An electron in a layer with an electric field and a Neumann wall: Temple and Lehmann bounds

In effective atomic units, H = −½ d²/dz² + 0.1z acts in the 1D continuum region 0 < z < 6, with ∂ψ/∂z = 0 at z = 0 and ψ = 0 at z = 6. The electric force is 0.1, towards the left wall. Enclose E, the lowest level.

Bounds, including intermediate ones, are rounded outwards (lower ones down, upper ones up). Gaps and percentages come from the printed numbers.

If E < ρ ≤ E₂, the second level, then (H − E)(H − ρ) ≥ 0. That gives Temple's E ≥ ⟨H⟩ − variance/(ρ − ⟨H⟩) whenever ⟨H⟩ < ρ. Since 0.1z ≥ 0, and the second level without it is at least 0.3084, E₂ ≥ 0.3084. Rounding down, take ρ = 0.3.

Put z = 6x and write ψ = f(x). On 0 < x < 1,
  Hf = [−5f″ + 216x f]/360.
The measure is dx, and f needs f′(0) = 0 and f(1) = 0. The first three basis functions are
  f₁ = 1 − x²,  Hf₁ = 1/36 + (3/5)x − (3/5)x³
  f₂ = x² − x³,  Hf₂ = −1/36 + (1/12)x + (3/5)x³ − (3/5)x⁴
  f₃ = x³ − x⁴,  Hf₃ = −(1/12)x + (1/6)x² + (3/5)x⁴ − (3/5)x⁵
i, j | ⟨fᵢ, fⱼ⟩ | ⟨fᵢ, Hfⱼ⟩ | ⟨Hfᵢ, Hfⱼ⟩
1, 1 | 8/15 | 16/135 | 41429/1134000
1, 2 | 1/20 | 1363/75600 | 21071/2268000
2, 2 | 1/105 | 41/7560 | 877/226800
1, 3 | 11/420 | 269/25200 | 2803/453600
2, 3 | 1/168 | 19/5040 | 3539/1134000
3, 3 | 1/252 | 1/350 | 739/259875

Alone, f₁ has ⟨H⟩ = 2/9 ≈ 0.2222 and variance 0.01912. Subtracting 0.01912/0.0778 ≈ 0.246 gives E ≥ −0.024.
The 2×2 secular equation 546000ε² − 469560ε + 67253 = 0 has roots 0.18156 and 0.67845 (rounded up), so E ≤ 0.18156. Lehmann's vector, which maximizes the Temple bound, is near
  f = f₁ − 2f₂ = 1 − 3x² + 2x³,
  Hf = 1/12 + (13/30)x − (9/5)x³ + (6/5)x⁴,
with ⟨H⟩ = 11/60 ≈ 0.183333 and variance 0.00633903. Subtracting 0.00633903/0.116667 ≈ 0.054334 gives E ≥ 0.1289.
The 3×3 secular equation 2376000ε³ − 5046300ε² + 2747745ε − 338858 = 0 has roots 0.17485, 0.60848 and 1.3406 (rounded up), so E ≤ 0.17485. Lehmann's vector is near
  f = 3f₁ − 14f₂ + 9f₃ = 3 − 17x² + 23x³ − 9x⁴,
  Hf = 17/36 − (7/60)x + (3/2)x² − (51/5)x³ + (69/5)x⁴ − (27/5)x⁵,
with ⟨H⟩ = 17881/102150 ≈ 0.175047 and variance 3.977e-4. Subtracting 3.977e-4/0.1250 ≈ 0.003182 gives E ≥ 0.17186.

More polynomials close the gap, which is given relative to Δ = E₂ − E ≈ 0.432:
functions | Ritz upper | Temple with Ritz's vector | Lehmann lower | gap/Δ | seconds
1 | 0.23 | −0.03 | −0.03 | 0.60 | 0.001
2 | 0.182 | 0.113 | 0.130 | 0.12 | 0.003
3 | 0.1749 | 0.1706 | 0.1720 | 0.0067 | 0.004
4 | 0.17469 | 0.17444 | 0.17445 | 5.6e-4 | 0.005
6 | 0.1746809 | 0.1746721 | 0.1746760 | 1.1e-5 | 0.008
8 | 0.174680761 | 0.174680713 | 0.174680735 | 6.0e-8 | 0.01

The lower bound that each floor gives, with three functions (the last is min Hψ/ψ for a polynomial with one node):
floor | ρ | Lehmann
potential's minimum | 0.3084 | 0.17222
local energy | 0.606 | 0.17449
At ρ = 0.3, raising the lower bound from 0.1720 to 0.174680735 closes 92% of the 3-function gap.

The lowest level of H + gz is concave in g, with slope ⟨z⟩. Local-energy bounds put it above 0.1758263 at g = 0.001, above 0.1735317 at g = −0.001 and below 0.1746808 at g = 0. The two chords give 1.1455 ≤ ⟨z⟩ ≤ 1.1491.